Building a superpotential for a two-Gaussian nucleon–nucleon potential, one function at a time

In the continuum in three dimensions, H = −41.5∇² + V(r), in MeV and fm, with V(r) = 200e^(−1.5r²) − 240e^(−0.6r²). Bound the lowest level E with ℓ = 0 by factorizing H. Errors are relative to the binding energy.

Bounds are rounded outwards (lower ones down, upper ones up). Errors come from the printed numbers, unless stated otherwise.

For ℓ = 0 and any φ(r), let A = d/dr − 1/r + φ. On reduced radial functions H = 41.5A†A + L, where L = V + 41.5(φ′ + 2φ/r − φ²), so E ≥ inf L (Barta), as A†A ≥ 0. If the solution of Au = 0 has a finite norm and energy, it gives the upper bound ⟨L⟩. Maximizing inf L is a convex problem. Of 27 candidate terms, each step adds the one that does best and can be rounded and proved in interval arithmetic, with near ties going to the shorter formula. A few of the others, picked by rank, are compared with it, using unrounded and uncertified optima. The tables give each step's bounds, L at a few radii, and the time to round and prove the lower bound. Errors are measured from the middle of the node count's interval.

1. Alone, r e^(−0.04r²) leaves an error of 89%. Using r/(4 + r²) instead would make it about the same, and using r e^(−0.5r) instead would make it 1.1 times as large. With φ = 0.54r e^(−0.04r²), L = 67.23e^(−0.04r²) − 1.7928r²e^(−0.04r²) − 12.1014r²e^(−0.08r²) − 240e^(−0.6r²) + 200e^(−1.5r²) ≥ −35.5, tightest at r ≈ 1.0 and 4.4.
2. Adding r e^(−0.25r²) removes 34% of the error. That gain would be 78% as large with r/(4 + r²), 4.3% with 1/(5 + r) and under 1% with 1/r. With φ = 0.49r e^(−0.04r²) + 0.3r e^(−0.25r²), L = 61.005e^(−0.04r²) − 1.6268r²e^(−0.04r²) − 9.96415r²e^(−0.08r²) + 37.35e^(−0.25r²) − 6.225r²e^(−0.25r²) − 12.201r²e^(−0.29r²) − 3.735r²e^(−0.5r²) − 240e^(−0.6r²) + 200e^(−1.5r²) ≥ −29.9, tightest at r ≈ 1.2 and 4.2.
3. Adding r e^(−r²) removes 91% of the error. That gain would be 95% as large with r/(1 + r²), under 1% with 1/(5 + r) and under 1% with 1/r. With φ = 0.37r e^(−0.04r²) + 0.594r e^(−0.25r²) − 0.7r e^(−r²), φ′ = 0.0148(25 − 2r²)e^(−0.04r²) + 0.297(2 − r²)e^(−0.25r²) + 0.7(2r² − 1)e^(−r²) and L ≥ −19.8, tightest at r ≈ 0.95 and 2.3.
4. Adding r/(4 + r²) removes 53% of the error. That gain would be 45% as large with r/√(0.25 + r²). With φ = −0.4r e^(−0.04r²) − 0.53r e^(−0.25r²) − 0.99r e^(−r²) + 8.587r/(4 + r²), φ′ = (0.032r² − 0.4)e^(−0.04r²) + 0.265(r² − 2)e^(−0.25r²) + 0.99(2r² − 1)e^(−r²) − 8.587(2 + r)(r − 2)/(4 + r²)² and L ≥ −19.26, tightest at r ≈ 0.87, 1.9 and 3.1.
5. Adding r/(1 + r²) removes 53% of the error. That gain would be 65% as large with r e^(−4r²). With φ = −0.3r e^(−0.04r²) − 0.318r e^(−0.25r²) − 0.78r e^(−r²) + 7.87r/(4 + r²) − 0.4006r/(1 + r²), φ′ = (0.024r² − 0.3)e^(−0.04r²) + 0.159(r² − 2)e^(−0.25r²) + 0.78(2r² − 1)e^(−r²) − 7.87(2 + r)(r − 2)/(4 + r²)² + 0.4006(1 + r)(r − 1)/(1 + r²)² and L ≥ −19.01, tightest at r ≈ 0.94, 1.7 and 2.9.

A validated node count gives −18.7860 < E < −18.7859.
step | lower | error | upper | error | L(0.3) | L(0.88) | L(1.5) | L(2.5) | L(5) | time
1 | −35.5 | 89% | u ∉ L² | – | 13.1 | −33.2 | −20.4 | −7.9 | −32.7 | 10 ms
2 | −29.9 | 59% | u ∉ L² | – | 41.7 | −20.2 | −25.4 | −17.6 | −26.7 | 30 ms
3 | −19.8 | 5.4% | u ∉ L² | – | −10.9 | −19.7 | −18.8 | −19.7 | −14.4 | 50 ms
4 | −19.26 | 2.5% | −18.763 | 0.12% | −14.31 | −19.24 | −19.00 | −19.01 | −12.73 | 80 ms
5 | −19.01 | 1.2% | −18.753 | 0.18% | −18.72 | −19.00 | −18.99 | −18.88 | −12.47 | 0.1 s

Refitting without one term multiplies the final unrounded error by 1.6 (r e^(−0.04r²)), 1.3 (r e^(−0.25r²)), 5.4 (r e^(−r²)), 3.0 (r/(4 + r²)) and 2.1 (r/(1 + r²)). At step 4 the dual optimum (uncertified), the lowest-energy distribution that these terms can't rule out, puts probabilities 0.383, 0.445, 0.170 and 0.002 at r ≈ 0.876, 1.82, 3.06 and 9.92. Its ⟨r⟩ ≈ 1.69 and ⟨V⟩ ≈ −47.9 compare with the true 1.68 and −47.9.